Local energies for the transverse-field Ising model on the complete bipartite graph of 2 + 3 sites

The bonds ⟨ij⟩ are 1–3, 1–4, 1–5, 2–3, 2–4, 2–5. With Pauli matrices, H = Σ J ZᵢZⱼ − Σ h Xᵢ. Enclose the lowest eigenvalue E₀ for
  (a) J = 1; h = 4 on sites 1, 2 and 2 elsewhere
  (b) J = −1; h = 1

Bounds are rounded outwards (lower ones down, upper ones up). Percentages come from the rounded numbers as printed.

(a) No off-diagonal element is positive, so by Perron–Frobenius some ground state is nonnegative and has every symmetry. Up to the site permutations (3 4 5), (1 2) and (3 4), and flipping all spins, the amplitudes (with their weights) are ψ₁ on ↑↑↑↑↑ (2), ψ₂ on ↓↑↑↑↑ (4), ψ₃ on ↑↑↓↑↑ (6), ψ₄ on ↓↓↑↑↑ (2), ψ₅ on ↓↑↓↑↑ (12), ψ₆ on ↑↑↓↓↑ (6). The weight w counts the configurations that share an amplitude. H is symmetric for the squared norm Σ wψ², and ⟨H⟩ = Σ wψ(Hψ)/Σ wψ². On the amplitudes, H acts as
  (Hψ)₁ = 6ψ₁ − 8ψ₂ − 6ψ₃
  (Hψ)₂ = −4ψ₁ − 4ψ₄ − 6ψ₅
  (Hψ)₃ = −2ψ₁ + 2ψ₃ − 8ψ₅ − 4ψ₆
  (Hψ)₄ = −8ψ₂ − 6ψ₄ − 6ψ₆
  (Hψ)₅ = −2ψ₂ − 4ψ₃ − 4ψ₅ − 4ψ₆
  (Hψ)₆ = −4ψ₃ − 2ψ₄ − 8ψ₅ − 2ψ₆
The row sums are −8, −14, −12, −20, −14, −16, so E₀ ≥ −20 (Gershgorin).

For any positive ψ, the lowest level is a weighted average of the entry-by-entry ratios Hψ/ψ, as the overlap of ψ with that nonnegative ground state shows. So the least ratio is a lower bound (Barta), while ⟨H⟩ is an upper bound. ψ = (2, 3, 3, 5, 3, 4) gives Hψ = (−30, −46, −38, −78, −46, −54), with ratios of about −15, −15.33, −12.67, −15.6, −15.33, −13.5. The least gives E₀ ≥ −78/5 = −15.6, and ⟨H⟩ = (−120 − 552 − 684 − 780 − 1656 − 1296)/(8 + 36 + 54 + 50 + 108 + 96) = −159/11 ≤ −14.4545.

ψ = (6, 9, 7, 15, 8, 10) gives Hψ = (−78, −132, −102, −222, −118, −142), with ratios of about −13, −14.67, −14.57, −14.8, −14.75, −14.2. The least gives E₀ ≥ −74/5 = −14.8, and ⟨H⟩ = (−936 − 4752 − 4284 − 6660 − 11328 − 8520)/(72 + 324 + 294 + 450 + 768 + 600) = −160/11 ≤ −14.5454.

ψ = (26, 42, 32, 71, 37, 45) gives Hψ = (−372, −610, −464, −1032, −540, −656), with ratios of about −14.31, −14.52, −14.5, −14.54, −14.59, −14.58. The least gives E₀ ≥ −540/37 ≥ −14.5946, and ⟨H⟩ = (−19344 − 102480 − 89088 − 146544 − 239760 − 177120)/(1352 + 7056 + 6144 + 10082 + 16428 + 12150) ≤ −14.5519.

Hence −14.5946 ≤ E₀ ≤ −14.5519, a gap of 0.50% of the trial energy's depth below the best unsymmetrized configuration (at −6). Numerically (uncertified) E₀ ≈ −14.5521, so the lower bound has over 99% of the slack.

(b) Now
  (Hψ)₁ = −6ψ₁ − 2ψ₂ − 3ψ₃
  (Hψ)₂ = −ψ₁ − ψ₄ − 3ψ₅
  (Hψ)₃ = −ψ₁ − 2ψ₃ − 2ψ₅ − 2ψ₆
  (Hψ)₄ = −2ψ₂ + 6ψ₄ − 3ψ₆
  (Hψ)₅ = −ψ₂ − ψ₃ − 2ψ₅ − ψ₆
  (Hψ)₆ = −2ψ₃ − ψ₄ − 2ψ₅ + 2ψ₆
The row sums are −11, −5, −7, 1, −5, −3, so E₀ ≥ −11.

ψ = (6, 2, 2, 1, 1, 1) gives Hψ = (−46, −10, −14, −1, −7, −5), with ratios of about −7.67, −5, −7, −1, −7, −5. The least gives E₀ ≥ −23/3 ≥ −7.6667, and ⟨H⟩ = (−552 − 80 − 168 − 2 − 84 − 30)/(72 + 16 + 24 + 2 + 12 + 6) = −229/33 ≤ −6.9393.

ψ = (13, 3, 4, 1, 2, 2) gives Hψ = (−96, −20, −29, −6, −13, −9), with ratios of about −7.38, −6.67, −7.25, −6, −6.5, −4.5. The least gives E₀ ≥ −96/13 ≥ −7.3847, and ⟨H⟩ = (−2496 − 240 − 696 − 12 − 312 − 108)/(338 + 36 + 96 + 2 + 48 + 24) = −483/68 ≤ −7.1029.

ψ = (56, 11, 15, 3, 6, 5) gives Hψ = (−403, −77, −108, −19, −43, −35), with ratios of about −7.20, −7, −7.2, −6.33, −7.17, −7. The least gives E₀ ≥ −36/5 = −7.2, and ⟨H⟩ = (−45136 − 3388 − 9720 − 114 − 3096 − 1050)/(6272 + 484 + 1350 + 18 + 432 + 150) ≤ −7.1794.

Hence −7.2 ≤ E₀ ≤ −7.1794, a gap of 1.7% of the trial energy's depth below the best unsymmetrized configuration (at −6). Numerically E₀ ≈ −7.1800, so the lower bound has 97% of the slack.